A ring of 23 squares around 1/3 of a flux quantum

· · · · A B · ·
· · · C D E F G
· H I J ○ ○ K ·
· L M N ○ O P ·
Q R S T U V W ·

A flux f = 1/3 threads the hole ○, and the lettered unit squares are field-free, with Neumann walls. Bound the lowest eigenvalue λ₁ of the continuum magnetic Laplacian.

Bounds, including those on the difference between two levels, are rounded outwards (lower ones down, upper ones up). Gaps and that difference come from the printed bounds.

For an upper bound, let ψ have constant modulus, and let its phase change only across the strips from the hole to the outside: K and U of length 1; AD, BE, OP and OV of length 2; HIJ and LMN of length 3. They cross at right angles in O, and add like resistors, to Σ1/length = 14/3, so λ₁ ≤ (2π/3)²/(23×14/3) ≤ 0.0409.

From below, split ψ into its means on the squares and a remainder, which costs at least π². That gives 1/λ₁ ≤ 1/a + 1/π², where a is the lowest level of the squares' graph Laplacian, with the phase 2π/3 on TU. Less 0.0181, that matrix has these Gaussian pivots:

square | neighbours | diagonal | pivot
A | B D | 1.9819 | 1.982
B | A E | 1.9819 | 1.477
C | D J | 1.9819 | 1.982
D | A C E | 2.9819 | 1.800
E | B D F | 2.9819 | 1.305
F | E G K | 2.9819 | 2.216
G | F | 0.9819 | 0.531
H | I L | 1.9819 | 1.982
I | H J M | 2.9819 | 2.477
J | C I N | 2.9819 | 1.755
K | F P | 1.9819 | 1.114
L | H M R | 2.9819 | 2.350
M | I L N S | 3.9819 | 2.816
N | J M T | 2.9819 | 1.788
O | P V | 1.9819 | 1.982
P | K O W | 2.9819 | 1.565
Q | R | 0.9819 | 0.982
R | L Q S | 2.9819 | 1.386
S | M R T | 2.9819 | 1.346
T | N S U | 2.9819 | 0.908
U | T V | 1.9819 | 0.881
V | O U W | 2.9819 | 1.249
W | P V | 1.9819 | 0.0012

All 23 are positive, so a > 0.0181 and λ₁ ≥ 0.0180. On Crouzeix–Raviart triangles of diameter h:

h | edges | Liu's bound | linear Ritz | gap/Ritz | time
1 | 155 | 0.0202 | 0.0260 | 22% | 10 ms
1/2 | 586 | 0.0216 | 0.0240 | 10% | 30 ms
1/4 | 2276 | 0.02230 | 0.02322 | 4.0% | 50 ms
1/8 | 8968 | 0.02256 | 0.02293 | 1.6% | 0.2 s

Given Liu's bound on a higher level, Lehmann–Goerisch with quartic elements encloses two.

f | graph bound | given | λ₁ | λ₂ | strips' bound
1/16 | 0.000668 | λ₃ ≥ 0.256 | 0.0008390 to 0.0008392 | 0.1446 to 0.1447 | 3π²/20608 ≤ 0.00144
1/8 | 0.00265 | λ₃ ≥ 0.263 | 0.003342 to 0.003343 | 0.1364 to 0.1365 | 3π²/5152 ≤ 0.00575
1/4 | 0.0103 | λ₃ ≥ 0.28 | 0.01312 to 0.01313 | 0.1116 to 0.1117 | 3π²/1288 ≤ 0.0230
1/3 | 0.0180 | λ₃ ≥ 0.29 | 0.02274 to 0.02275 | 0.09342 to 0.09343 | 2π²/483 ≤ 0.0409
3/8 | 0.0223 | λ₃ ≥ 0.293 | 0.02817 to 0.02818 | 0.08475 to 0.08477 | 27π²/5152 ≤ 0.0518
7/16 | 0.0287 | λ₃ ≥ 0.297 | 0.03610 to 0.03611 | 0.07360 to 0.07361 | 21π²/2944 ≤ 0.0705
1/2 | 0.0319 | λ₃ ≥ 0.299 | 0.04022 to 0.04024 | 0.06838 to 0.06839 | 3π²/322 ≤ 0.0920

At f = 1/2 they avoid crossing by 0.0281 to 0.0282, and the lower quartic state has these probabilities, in percent and uncertified:

  ·   ·   ·   · 2.9 2.3   ·   ·
  ·   ·   · 4.9 3.3 1.8 0.6 0.5
  · 8.2 7.4 6.3   ○   ○ 0.1   ·
  · 8.4 7.6 6.6   ○ 0.9 0.4   ·
9.3 8.7 7.6 6.0 3.6 1.6 1.0   ·